Temple's bound by hand for the lowest S level of charges −2, −1, +4 with masses 3, 2, 20

Particles 1, 2 and 3 have charges −2, −1, +4 and masses 3, 2, 20, and move in continuous space. With ħ = 1,
H = p₁²/6 + p₂²/4 + p₃²/40 − 8/r₁ − 4/r₂ + 2/r₁₂,
where r₁ and r₂ are measured from particle 3 and p₃ = −p₁ − p₂.
The S sector has L = 0 and even parity. Its continuum starts at E∞ = −83.47826086…, the 1s energy of the pair (1, 3), whose reduced mass is about 2.609. Enclose its lowest level E₁ with a single exponential, relative to the binding energy B = E∞ − E₁.

Bounds are rounded outwards (lower ones down, upper ones up). Gaps and the final percentages come from the printed numbers.

Removing the recoil. Particle 3's kinetic energy and a share of particle 1's attraction form a hydrogenic problem, so p₃²/40 − 1.04/r₁ ≥ −20 × 1.04²/2. That leaves an atom with a fixed centre:
H ≥ H′ = p₁²/6 + p₂²/4 − 6.96/r₁ − 4/r₂ + 2/r₁₂ − 10.816

The next level. Removing the positive term 2/r₁₂ lowers the first levels to −99.4784 (1s1s), −87.4784 (1s2s), −85.2561… (1s3s) and −84.4784 (1s4s). On 1s1s, 1s2s and 1s3s, r₁₂ has the matrix D ≈ [0.20393, −0.066656, −0.028819; −0.066656, 0.75436, −0.23019; −0.028819, −0.23019, 1.6895], and by Cauchy–Schwarz 1/r₁₂ is at least the operator that is D⁻¹ on them and 0 elsewhere (Bazley's projection). Adding 2D⁻¹ to their energies gives [−89.3028, 0.9934, 0.3089; 0.9934, −84.6152, 0.4071; 0.3089, 0.4071, −84.0116], with eigenvalues −89.514, −84.712 and −83.704. 1s4s and the higher states stay put, so, rounding down, E₂ ≥ −84.72. With no level in between, (H − E₁)(H + 84.72) ≥ 0, which is Temple's E₁ ≥ ⟨H⟩ − σ²/(−84.72 − ⟨H⟩) for a state with ⟨H⟩ < −84.72 and variance σ².

An uncorrelated function. Take φ = exp(−20.9r₁ − 1.5r₂), with θᵢ the angle at particle i:
Hφ/φ ≈ −84.34067 + 7/(600r₁) − 3.175/r₂ + 2/r₁₂ − 1.5675 cos θ₃.
Here ⟨1/r₁⟩ = 20.9, ⟨1/r₂⟩ = 1.5, ⟨1/r₁₂⟩ ≈ 1.487 and ⟨cos θ₃⟩ = 0, so ⟨H⟩ ≈ −84.34067 + 0.24383 − 4.76250 + 2.97400 = −85.88534, which rounds up to −85.885. Also ⟨1/r₁₂²⟩ ≈ 4.322, ⟨1/r₁²⟩ = 873.62, ⟨1/(r₁r₁₂)⟩ ≈ 31.21, ⟨1/r₂²⟩ = 4.5, ⟨1/(r₂r₁₂)⟩ ≈ 4.058, ⟨cos² θ₃⟩ = 1/3 and ⟨cos θ₃/r₁₂⟩ ≈ 0.08744. The covariances of 1/r₁, 1/r₂, 1/r₁₂ and cos θ₃ are
[436.8, 0, 0.1317, 0; 0, 2.250, 1.828, 0; 0.1317, 1.828, 2.111, 0.08744; 0, 0, 0.08744, 0.3333].
Weighted by the coefficients in Hφ/φ, the diagonal gives 0.059 + 22.681 + 8.444 + 0.819 and the cross terms −23.758, so σ² ≈ 8.25. Subtracting 8.25/1.165 gives −92.97 ≤ E₁ ≤ −85.885.

A correlated function. Take φ = exp(−20.9r₁ − r₂ − 0.1r₁₂):
Hφ/φ ≈ −84.00108 + 7/(600r₁) − 3.45/r₂ + 25/(12r₁₂) − (209/300) cos θ₁ − 0.05 cos θ₂ − 1.045 cos θ₃.
Here ⟨1/r₁⟩ ≈ 20.9048, ⟨1/r₂⟩ ≈ 1.09951, ⟨1/r₁₂⟩ = 35343/32273, ⟨cos θ₁⟩ ≈ 0.0476137, ⟨cos θ₂⟩ ≈ 0.995126 and ⟨cos θ₃⟩ ≈ 0.00476137, so ⟨H⟩ ≈ −84.00108 + 0.24389 − 3.79331 + 2.28151 − 0.03317 − 0.04976 − 0.00498 = −85.3569, which rounds up to −85.356. The covariances of 1/r₁, 1/r₂, 1/r₁₂, cos θ₁, cos θ₂ and cos θ₃ are
[436.94, 0.0049640, 0.049640, −0.33056, 0.049640, −0.033056; 0.0049640, 1.2056, 1.0375, 0.049640, −0.016772, −8.0249e-5; 0.049640, 1.0375, 1.1666, −7.8228e-4, −0.016350, 0.049640; −0.33056, 0.049640, −7.8228e-4, 0.33291, −7.8228e-4, −0.33056; 0.049640, −0.016772, −0.016350, −7.8228e-4, 7.8424e-4, −8.0249e-4; −0.033056, −8.0249e-5, 0.049640, −0.33056, −8.0249e-4, 0.33339].
Weighted by the coefficients in Hφ/φ, the diagonal gives 0.059 + 14.350 + 5.063 + 0.162 + 0.000002 + 0.364 and the cross terms −15.366, so σ² ≈ 4.63. Subtracting 4.63/0.636 gives −92.64 ≤ E₁ ≤ −85.356.

For scale, a separate calculation with 91 Hylleraas terms gives −87.5518 ≤ E₁ ≤ −87.5481, whose upper end gives B ≈ 4.07. These are several choices of exp(−αr₁ − βr₂ + γr₁₂), some tuned on a coarse grid:
choice | α, β, γ | E₁ ≤ | σ² | E₁ ≥ | gap/B
hydrogenic | 20.8695…, 80/11, 0 | −85.17 | 118 | −348 | 65
tuned for ⟨H⟩ at γ = 0 | 20.9, 4, 0 | −87.4578 | 32.336 | −99.27 | 2.9
tuned for Temple at γ = 0 | 20.9, 1.5, 0 | −85.885 | 8.25 | −92.97 | 1.7
tuned for ⟨H⟩ | 20.9, 4, −0.05 | −87.459 | 33.6 | −99.73 | 3.0
tuned for Temple | 20.9, 1, −0.1 | −85.356 | 4.63 | −92.64 | 1.8
exact cusps | 20.8695…, 80/11, 2.4 | −86.027 | 173 | −219 | 33

One more term, ψ = (1 + t f) exp(−20.9r₁ − r₂ − 0.1r₁₂), with t chosen for the lower bound:
f | t | E₁ ≤ | σ² | E₁ ≥ | gap/B
r₁₂² | −0.022 | −85.44 | 5.04 | −92.44 | 1.7
(r₁ − r₂)² | −0.013 | −85.404 | 4.816 | −92.45 | 1.7
r₂ | −0.13 | −85.571 | 5.86 | −92.46 | 1.7
r₂² | −0.053 | −85.552 | 5.606 | −92.29 | 1.7
The table leaves out f = r₁₂, r₁r₂ cos θ₃, r₁r₂, r₁ and (r₁₂ − r₂), each of which removes under 3% of the lower bound's error. For f = r₂², in Lehmann's form, E₁ ≥ −84.72 + ‖(H + 84.72)ψ‖²/⟨ψ|H + 84.72|ψ⟩ ≈ −84.72 − (5.038 + 2.854t + 9.664t²)/(0.6369 − 0.7022t − 8.846t²), which at t = −0.053 is at least −92.29.

Measured from −87.5481, that function's upper bound is 49% of B higher and its lower bound 120% lower, against 290% without repulsion. Bazley's small matrix itself gives E₁ ≥ −89.52, which is 48% lower, and so beats every Temple bound from these one- and two-term functions.